Counting the levels of a Coulomb centre inside an attractive shell

In the continuum in three dimensions, H = −½∇² + V(r) in atomic units, with V(r) = −1/r − 0.1e^(−(r − 6)²). For E = −0.008, −0.014 and −0.05, limit the number N(ℓ) of levels below E with angular momentum ℓ, and the total Σ(2ℓ + 1)N(ℓ).

Limits and their constants are rounded outwards to the digits shown (lower ones down, upper ones up), before being turned into whole counts; bounds on q may have an extra margin. The tables' limits and the percentages come from the printed numbers.

In t = ln r, N(ℓ) counts the levels of −d²/dt² − q below −λ², where λ = ℓ + ½ and q = r²(E − V)/0.5. At E = −0.008, q = 2r − 0.016r² + 0.2r²e^(−(r − 6)²), which peaks at r ≈ 62 and vanishes at 125. As q ≤ 62.51 ≤ 8.5², only ℓ ≤ 7 can count (Hardy). Each nodal interval needs its own share of ∫q₊^p dt, where q₊ = max(q, 0) (Bargmann for p = 1, otherwise Glaser–Martin–Grosse–Thirring):
∫q₊ dt ≈ 127.13, times 1/2, gives N ≤ 63.57/λ
∫q₊² dt ≈ 5268.6, times 3/16, gives N ≤ 987.9/λ³
∫q₊⁴ dt ≈ 1.3977×10⁷, times 945/8192, gives N ≤ 1613000/λ⁷
Solvable wells in t, with y ∝ r^b, give both limits. Morse's c + A(2y − y²) has ⌈(√A − √(λ² − c))/|b| − ½⌉ levels. A negative count means none. Interval arithmetic proves:
(a) Aimed at ℓ = 0, y = r/62 allows q ≥ 62(2y − y²), so N ≥ ⌈7.374 − λ⌉.
(b) Aimed at ℓ = 5, y = r/62 allows q ≤ 8.92 + 54(2y − y²), so N ≤ ⌈6.849 − √(λ² − 8.92)⌉ for λ² > 8.92.
(c) Aimed at ℓ = 0, y = (r/58)^(3/4) allows q ≤ 64(2y − y²), so N ≤ ⌈61/6 − 4λ/3⌉.
The table has the three integral limits that depend on λ, which are to be rounded down, and the lettered ones, which are to be rounded up. Then come the range that all the limits prove, and the true N from a validated node count.
ℓ | p=1 | p=2 | p=4 | (a) | (b) | (c) | proved | N
0 | 127.2 | 7910 | 207000000 | 6.87 | none | 9.50 | 7–10 | 7
1 | 42.4 | 293 | 94500 | 5.87 | none | 8.17 | 6–9 | 6
2 | 25.5 | 63.3 | 2650 | 4.87 | none | 6.84 | 5–7 | 6
3 | 18.2 | 23.1 | 251 | 3.87 | 5.03 | 5.50 | 4–6 | 5
4 | 14.2 | 10.9 | 43.2 | 2.87 | 3.49 | 4.17 | 3–4 | 3
5 | 11.6 | 5.94 | 10.6 | 1.87 | 2.24 | 2.84 | 2–3 | 2
6 | 9.78 | 3.60 | 3.30 | 0.87 | 1.08 | 1.50 | 1–2 | 1
7 | 8.48 | 2.35 | 1.21 | −0.13 | −0.03 | 0.17 | 0 | 0
The total, 152, is bracketed by 7 + 18 + 25 + 28 + 27 + 22 + 13 = 140 and 10 + 27 + 35 + 42 + 36 + 33 + 26 = 209. For ℓ ≤ 7, Bargmann alone allows 988, and all the integrals 703. Numerically, as λ rises from ½, N drops at λ ≈ 1.48, 2.63, 3.56, 4.42, 5.41, 6.41 and 7.41. These have Σλ ≈ 31.32 and Σλ³ ≈ 981.5, which are 49% and 99% of their Lieb–Thirring limits, 63.57 and 987.9.

At E = −0.014, q = 2r − 0.028r² + 0.2r²e^(−(r − 6)²), which peaks at r ≈ 36 and vanishes at 71.4. As q ≤ 35.72 ≤ 6.5², only ℓ ≤ 5 can count. The integrals are about 73.556, 1759.0 and 1511300, so N ≤ 36.78/λ, 329.9/λ³ and 174400/λ⁷.
(a) Aimed at ℓ = 4, y = r/36 allows q ≥ −1.41 + 37(2y − y²), so N ≥ ⌈5.582 − √(λ² + 1.41)⌉.
(b) Aimed at ℓ = 0, y = r/33 allows q ≥ 33(2y − y²), so N ≥ ⌈5.244 − λ⌉.
(c) Aimed at ℓ = 4, y = r/36 allows q ≤ 10.85 + 25(2y − y²), so N ≤ ⌈4.500 − √(λ² − 10.85)⌉ for λ² > 10.85.
(d) Aimed at ℓ = 0, y = (r/30)^(3/4) allows q ≤ 39(2y − y²), so N ≤ ⌈7.827 − 4λ/3⌉.
ℓ | p=1 | p=2 | p=4 | (a) | (b) | (c) | (d) | proved | N
0 | 73.6 | 2640 | 22400000 | 4.29 | 4.74 | none | 7.17 | 5–8 | 6
1 | 24.6 | 97.8 | 10300 | 3.66 | 3.74 | none | 5.83 | 4–6 | 5
2 | 14.8 | 21.2 | 286 | 2.81 | 2.74 | none | 4.50 | 3–5 | 4
3 | 10.6 | 7.70 | 27.2 | 1.88 | 1.74 | 3.32 | 3.17 | 2–4 | 3
4 | 8.18 | 3.63 | 4.67 | 0.92 | 0.74 | 1.44 | 1.83 | 1–2 | 1
5 | 6.69 | 1.99 | 1.15 | −0.05 | −0.26 | 0.10 | 0.50 | 0–1 | 0
The total, 71, is bracketed by 5 + 12 + 15 + 14 + 9 = 55 and 8 + 18 + 25 + 28 + 18 + 11 = 108.

At E = −0.05, q = 2r − 0.1r² + 0.2r²e^(−(r − 6)²), which peaks at r ≈ 6.2 and vanishes at 20.0. As q ≤ 15.95 ≤ 4.5², only ℓ ≤ 3 can count. The integrals are about 22.127, 180.19 and 21741, so N ≤ 11.07/λ, 33.79/λ³ and 2508/λ⁷.
Pöschl and Teller's c + Ay/(1 + y)² has ⌈(√(A + b²/4) − 2√(λ² − c))/b − ½⌉ levels.
(a) Aimed at ℓ = 0, y = r/10 allows q ≥ 10(2y − y²), so N ≥ ⌈2.662 − λ⌉.
(b) Aimed at ℓ = 2, y = (r/7.6)⁴ allows q ≤ 4.33 + 56y/(1 + y)², so N ≤ ⌈1.437 − √(λ² − 4.33)/2⌉ for λ² > 4.33.
(c) Aimed at ℓ = 0, y = (r/4.7)² allows q ≤ 0.24 + 92y/(1 + y)², so N ≤ ⌈4.322 − √(λ² − 0.24)⌉.
ℓ | p=1 | p=2 | p=4 | (a) | (b) | (c) | proved | N
0 | 22.2 | 271 | 322000 | 2.16 | none | 4.23 | 3–5 | 3
1 | 7.38 | 10.1 | 147 | 1.16 | none | 2.91 | 2–3 | 2
2 | 4.43 | 2.17 | 4.11 | 0.16 | 0.75 | 1.88 | 1 | 1
3 | 3.17 | 0.79 | 0.39 | −0.84 | 0.03 | 0.86 | 0 | 0
The total, 14, is bracketed by 3 + 6 + 5 = 14 and 5 + 9 + 5 = 19.